Weighted cluster bounds for the t–J model on the stacked kagome lattice at n = 1/3

Spin-½ electrons move on an infinite three-dimensional lattice with sites A, B and C in each cell, and the operators c are projected so that no site is doubly occupied. Each cell's bonds, with the far end's cell offset in brackets, are of two types:
  α: A–B, A–C, B–C, B–A(1,0,0), C–A(0,1,0), B–C(1,−1,0), with t = 1, J = 0.2
  β (between layers): A–A(0,0,1), B–B(0,0,1), C–C(0,0,1), with t = 0.5, J = 0.05
Each site has six bonds.

  H = Σ_bonds [−t T_ij + J(S_i·S_j − (1/4) n_i n_j)],

with T_ij = Σ_σ (c†_iσ c_jσ + h.c.), n_i = n_i↑ + n_i↓ and S_i the spin at i. There are n = 1/3 electrons per site, or 1 per cell, and e is the ground-state energy per site. How well do clusters of 2 to 10 sites bound e from below?

Bounds are rounded outwards (lower ones down, upper ones up), and a tiny safety margin can shift even round values. Unless stated otherwise, gaps and percentages come from the printed numbers.

Single bonds. Sharing each site's terms equally among its bonds writes H − μ Σ n_i, with μ = −3, as a sum of two-site operators h.
  α, 6 per cell: h = −T_12 + 0.2 S_1·S_2 − 0.05 n_1 n_2 + 0.5(n_1 + n_2). With N = 0 to 2 electrons the lowest levels are 0, −0.5 and 0.8.
  β, 3 per cell: h = −0.5 T_12 + 0.05 S_1·S_2 − 0.0125 n_1 n_2 + 0.5(n_1 + n_2). The levels are 0, 0 and 0.95.
A cell has ⟨Σ n_i⟩ = 1, so e ≥ [6 × (−0.5) + 3 × (0) − 3]/3 = −2.0000.

Upper bounds come from trial states. Uncorrelated sites, filled at random, have energy −0.0125. A Fermi sea with one fixed spin direction on each site (a net spin of 0.17 per site) gives e ≤ −0.8672. Separate rods holding 16/27 of the bonds, in matrix-product states of bond dimension 50, give e ≤ −0.8237. A gap is the distance from a lower bound to −0.8672, relative to the energy −0.0125 + 0.8672 = 0.8547 gained over the uncorrelated sites.

Anderson's clusters. Averaging a ground state over the lattice's symmetries keeps its energy and gives equivalent terms equal means. All sites are equivalent. So if a cluster operator h has the same total coefficient, for each type of term, as one cell of H − μ Σ n_i, then 3e − μ = ⟨h⟩, which is at least the lowest level λ of h over all sectors of particle number and Sᶻ. Each bound has its own best μ, and a cluster's means refer to a mixture of the lowest states of h with the right density. The table gives the lower bound on e when each total is shared equally, and when the shares are optimized. Sites are named by position, so B100 is site B of cell (1,0,0).
row | sites | shape | bonds | largest sector | equal weights | optimized | gap | seconds
(a) | A000 B000 A001 | path | 1α 1β | 6 | −2.0616 | −1.6667 | 94% | <0.1
(b) | A000 B000 C000 A001 | triangle, one dangling site | 3α 1β | 12 | −1.5211 | −1.4651 | 70% | <0.1
(c) | A000 B000 C000 A001 B001 | triangle, 4-ring | 4α 2β | 30 | −1.4543 | −1.4451 | 68% | <0.1
(d) | A010 B010 C010 B011 C100 | triangle, two dangling sites | 4α 1β | 30 | −1.4726 | −1.3797 | 60% | 0.1
(e) | A000 B000 C000 A001 B001 C001 | two triangles, three 4-rings | 6α 3β | 90 | −1.4451 | −1.4451 | 68% | <0.1
(f) | A010 B010 C010 B011 C100 A110 | two triangles, one dangling site | 6α 1β | 90 | −1.4461 | −1.3634 | 58% | 0.1
(g) | A000 B000 C000 A001 B001 C001 A010 | two triangles, three 4-rings, one dangling site | 7α 3β | 210 | −1.3656 | −1.3132 | 52% | 0.4
(h) | B010 A011 B011 C011 B012 C101 A111 | two triangles, two dangling sites | 6α 2β | 210 | −1.4087 | −1.2857 | 49% | 0.3
(i) | A010 B010 C010 A011 B011 C011 C100 A110 | three triangles, three 4-rings | 9α 3β | 560 | −1.3215 | −1.2447 | 44% | 0.9
(j) | A010 B010 A011 B011 C011 B012 C101 A111 | two triangles, 4-ring, one dangling site | 7α 3β | 560 | −1.3817 | −1.2576 | 46% | 1
(k) | A010 B010 C010 A011 B011 C011 C100 C101 A110 | three triangles, four 4-rings | 10α 4β | 1680 | −1.2856 | −1.2039 | 39% | 2
(l) | A010 B010 A011 B011 C011 A012 B012 C101 A111 | two triangles, two 4-rings | 8α 4β | 1680 | −1.3236 | −1.2360 | 43% | 3
(m) | A010 B010 C010 A011 B011 C011 C100 C101 A110 A111 | four triangles, six 4-rings | 12α 5β | 4200 | −1.2197 | −1.1658 | 35% | 2
(n) | A011 B011 C011 B012 C100 A101 B101 C101 C102 A111 | three triangles, 4-ring, one dangling site | 10α 3β | 4200 | −1.3148 | −1.1629 | 35% | 7
With equal weights (j), (l) and (n) each lose to some smaller cluster. Optimized, (k) with 9 sites beats every equal-weight row. At equal size, optimized (d) beats (c), (f) beats (e), (h) beats (g) and (n) beats (m) despite having fewer bonds.

Number the sites as listed, from 1. Row (a) has bonds α 12, β 13. Its optimized weights, at μ = −2.99, round to
  h = −6 T_12 − 1.5 T_13 + 1.2 S_1·S_2 + 0.15 S_1·S_3 − 0.3 n_1 n_2 − 0.0375 n_1 n_3 + 5.49 n_1 + 3.99 n_2 − 0.51 n_3.
With 0, 1, 2, … electrons the lowest levels are about 0.00, −2.010, −2.005, 7.73. The proved minimum gives e ≥ [−2.0101 − 2.99]/3 = −1.6667.

Row (d) has bonds α 12 13 23 25, β 24. Its optimized weights, at μ = −2.6, round to
  h = −4.19(T_12 + T_23)/2 + 0.98 T_13 − 2.79 T_25 − 1.5 T_24 + 4.5(S_1·S_2 + S_2·S_3)/2 − 0.27 S_1·S_3 − 3.03 S_2·S_5 + 0.15 S_2·S_4 + 1.85(n_1 n_2 + n_2 n_3)/2 + 2.5 n_1 n_3 − 4.65 n_2 n_5 − 0.0375 n_2 n_4 − 0.06(n_1 + n_3)/2 + 5.26 n_2 + 0.72 n_4 + 1.88 n_5.
The levels are about 0.00, −1.539, −1.541, −1.36, 0.31, 4.38. The proved minimum gives e ≥ [−1.5407 − 2.6]/3 ≥ −1.3803. A separate certificate, not shown, has less rounded coefficients, and its own minimum over all particle numbers gives −1.3797.

Row (f) has bonds α 12 13 23 25 26 56, β 24. Its optimized weights, at μ = −1.05, round to
  h = −5.04(T_12 + T_23 + T_25 + T_26)/4 − 0.96(T_13 + T_56)/2 − 1.5 T_24 + 0.07(S_1·S_2 + S_2·S_3 + S_2·S_5 + S_2·S_6)/4 + 1.13(S_1·S_3 + S_5·S_6)/2 + 0.15 S_2·S_4 + 0.82(n_1 n_2 + n_2 n_3 + n_2 n_5 + n_2 n_6)/4 − 1.12(n_1 n_3 + n_5 n_6)/2 − 0.0375 n_2 n_4 + 0.93(n_1 + n_3 + n_5 + n_6)/4 + 2.27 n_2 − 0.05 n_4.
The levels are about 0.00, −2.15, −3.040, −3.011, −2.992, −2.85, 1.85. The proved minimum gives e ≥ [−3.0402 − 1.05]/3 = −1.3634.

Row (h) has bonds α 23 24 34 36 37 67, β 13 35. In its certificate, at μ = −1.11, h is the sum over rows of the coefficient times the average of the operators.
operators | equal share | mean at equal shares (uncertified) | optimized coefficient, rounded
T_ij on α bonds, total −6:
  T_23, T_34, T_36, T_37 | 2/3 | 0.53 | −6.69
  T_24, T_67 | 1/3 | 0.70 | 0.69
S_i·S_j on α bonds, total 1.2:
  S_2·S_3, S_3·S_4, S_3·S_6, S_3·S_7 | 2/3 | −0.08 | 0.92
  S_2·S_4, S_6·S_7 | 1/3 | −0.04 | 0.28
n_i n_j on α bonds, total −0.3:
  n_2 n_3, n_3 n_4, n_3 n_6, n_3 n_7 | 2/3 | 0.15 | −2.16
  n_2 n_4, n_6 n_7 | 1/3 | 0.05 | 1.86
n_i, total 3.33:
  n_1, n_5 | 2/7 | 0.13 | −0.17
  n_2, n_4, n_6, n_7 | 4/7 | 0.40 | −0.4
  n_3 | 1/7 | 0.48 | 3.9
The terms that leave no choice add −1.5(T_13 + T_35)/2 + 0.15(S_1·S_3 + S_3·S_5)/2 − 0.0375(n_1 n_3 + n_3 n_5)/2.
The levels are about 0.00, −1.91, −2.747, −2.751, −2.754, −2.68, −1.72, 2.67. The proved minimum gives e ≥ [−2.7544 − 1.11]/3 ≥ −1.2882. A separate certificate with less rounded coefficients gives −1.2857. Equal weights let ⟨n_3⟩ exceed ⟨n_1⟩ by 0.35, and the optimum brings both to about 0.33.

Reweighting (h) gains 0.1230, or 23% of its gap at equal weights. By the unrounded bounds of separate runs, reweighting only n_i gives 72% of that gain, only T_ij gives 37%, only n_i n_j gives 36% and only S_i·S_j gives 16%. Reweighting all but n_i gives 54%, all but T_ij gives 99%, all but n_i n_j gives over 99% and all but S_i·S_j gives over 99%.

The gap 0.4185 of (h) splits among the terms of H by the difference of their uncertified means:
term | coefficient per site | mean in the bound | in the best trial state | part of the gap
T_ij on α bonds | −2 | 0.53470 | 0.41766 | 0.2341
T_ij on β bonds | −0.5 | 0.37544 | 0.06382 | 0.1558
S_i·S_j on α bonds | 0.4 | −0.04871 | 0.01688 | 0.0262
Three smaller terms, not listed, make up 0.0023. These approximate parts add up to 0.4184.

Result: −1.1629 ≤ e ≤ −0.8672, a gap of 35%. The lower bound comes from row (n), by a separate certificate that is not shown.